How much charge puts SH¹⁶⁺'s 4fφ level at −8?

An electron in ℝ³ has H = −½Δ − λ(16/r_A + 1/r_B) in atomic units, with A and B fixed 0.5 apart. 4fφ is the lowest level with axial angular momentum 3. We enclose the coupling λ at which its energy is −8.

Bounds are rounded outwards (lower ones down, upper ones up), and the denominator ⟨P·WP⟩ is rounded down. Gaps come from the printed bounds.

Put ξ = (r_A+r_B)/0.5, η = (r_B−r_A)/0.5 and ψ = (x+iy)³e^(−ξ)P(ξ,η), with AB along z. Times 2r_Ar_B, the equation becomes LP = λWP, with W = 8.5ξ + 7.5η ≥ 1 and
LP = −(ξ²−1)(P_ξξ − 2P_ξ) − 8ξ(P_ξ − P) − (1−η²)(P_ηη − P) + 8ηP_η.
L is symmetric for the weight [(ξ²−1)(1−η²)]³e^(−2ξ), under which ξ and η are independent, with ⟨ξ⟩ = 591/154, ⟨ξ²⟩ = 1259/77, ⟨η²⟩ = 1/9, ⟨η⁴⟩ = 1/33, ⟨η⁶⟩ = 5/429, ⟨η⁸⟩ = 7/1287 and ⟨η¹⁰⟩ = 7/2431.

λ is the lowest eigenvalue of this problem, and Temple's bound needs a floor ρ under the second. The values of 1/λ are the eigenvalues of the attraction relative to −½Δ + 8. For one charge Z they are (1/4)Z times 1/4 (once), 1/5, 1/6, …, from hydrogen's levels at m = 3. By Weyl's inequality, the sum's second is at most A's second plus B's first. So 1/λ₂ ≤ (4)(1/5) + (1/4)(1/4), and ρ = 80/69 will do. Adding the two top ones already gives λ ≥ 16/17.

L acts as
L(1) = 1 + 8ξ − η²,
L(η) = 9η + 8ξη − η³,
L(η²) = −2 + 19η² + 8ξη² − η⁴,
L(η³) = −6η + 31η³ + 8ξη³ − η⁵,
so P = 9 + 8η + 4η² + η³ has LP = 1 + 72ξ + 66η + 64ξη + 67η² + 32ξη² + 23η³ + 8ξη³ − 4η⁴ − η⁵ and WP = 76.5ξ + 67.5η + 68ξη + 60η² + 34ξη² + 30η³ + 8.5ξη³ + 7.5η⁴.
Then ⟨P·LP⟩/⟨P·WP⟩ ≈ 3130.565/3306.504, the mean, is between 0.94678 and 0.9468, so λ ≤ 0.9468. The residual f = LP − 0.95WP is
1 − 0.675ξ + 1.875η − 0.6ξη + 10η² − 0.3ξη² − 5.5η³ − 0.075ξη³ − 11.125η⁴ − η⁵.
Averaged over η, f² is about 3.795 − 2.600ξ + 0.5461ξ², and its exact coefficients give ⟨f²⟩ ≤ 2.75. The variance is at most ⟨f²/W⟩/⟨P·WP⟩, and W ≥ 1 puts that under 2.75/(1×3306.504) ≤ 0.000832. Temple's bound, mean − variance/(ρ − mean), is λ ≥ 0.94678 − 0.000832/(80/69 − 0.9468) ≥ 0.9428.

Goerisch's device recovers what W ≥ 1 wastes: for any polynomial w, ⟨f²/W⟩ ≤ 2⟨fw⟩ − ⟨Ww²⟩ + ⟨(f−Ww)²⟩/1. From 2.75 at w = 0, the best w of degrees (0,1) in ξ and η gives 0.908 (λ ≥ 0.94548), (1,2) gives 0.401 (λ ≥ 0.94620), (1,4) gives 0.142 (λ ≥ 0.94657), (2,6) gives 0.0886 (λ ≥ 0.94665) and (4,8) gives 0.0737 (λ ≥ 0.94667).

At w = 0, dropping any term but the 9 from 9 + 8η + 4η² + η³ leaves only λ ≤ 0.969 without 8η, [0.801, 0.949] without 4η² and [0.934, 0.947] without η³.

Lehmann's method maximizes Temple's bound over all P of given degrees in ξ and η, still with ρ = 80/69. The small w has the same degrees as P, and the large w, which the gap refers to, one more in ξ and two more in η. Each row raises whichever degree turns out to help more.
degrees | λ ≥ (small w) | λ ≥ (large w) | λ ≤ | gap/λ | time
(0,0) | 0.022 | 0.913 | 0.969 | 5.9% | 2 ms
(0,1) | 0.8942 | 0.9434 | 0.9482 | 0.51% | 3 ms
(0,2) | 0.94284 | 0.94646 | 0.94683 | 0.039% | 5 ms
(0,3) | 0.946214 | 0.946688 | 0.946782 | 0.0099% | 6 ms
(1,3) | 0.946664 | 0.946748 | 0.946770 | 0.0023% | 20 ms
(2,3) | 0.9467158 | 0.9467605 | 0.9467691 | 0.00091% | 40 ms
(2,4) | 0.9467543 | 0.9467645 | 0.9467684 | 0.00041% | 60 ms
(3,4) | 0.9467642 | 0.9467671 | 0.9467683 | 0.00013% | 0.1 s
(4,4) | 0.94676649 | 0.94676784 | 0.94676821 | 3.9×10⁻⁵% | 0.2 s

By scaling, charges 16 and 1 at the distance 0.5λ have the energy (−8)/λ². By the virial theorem, distance times energy falls as they part, so SH¹⁶⁺ at 0.5 has 4fφ below (−8)/0.946769 ≤ −8.449.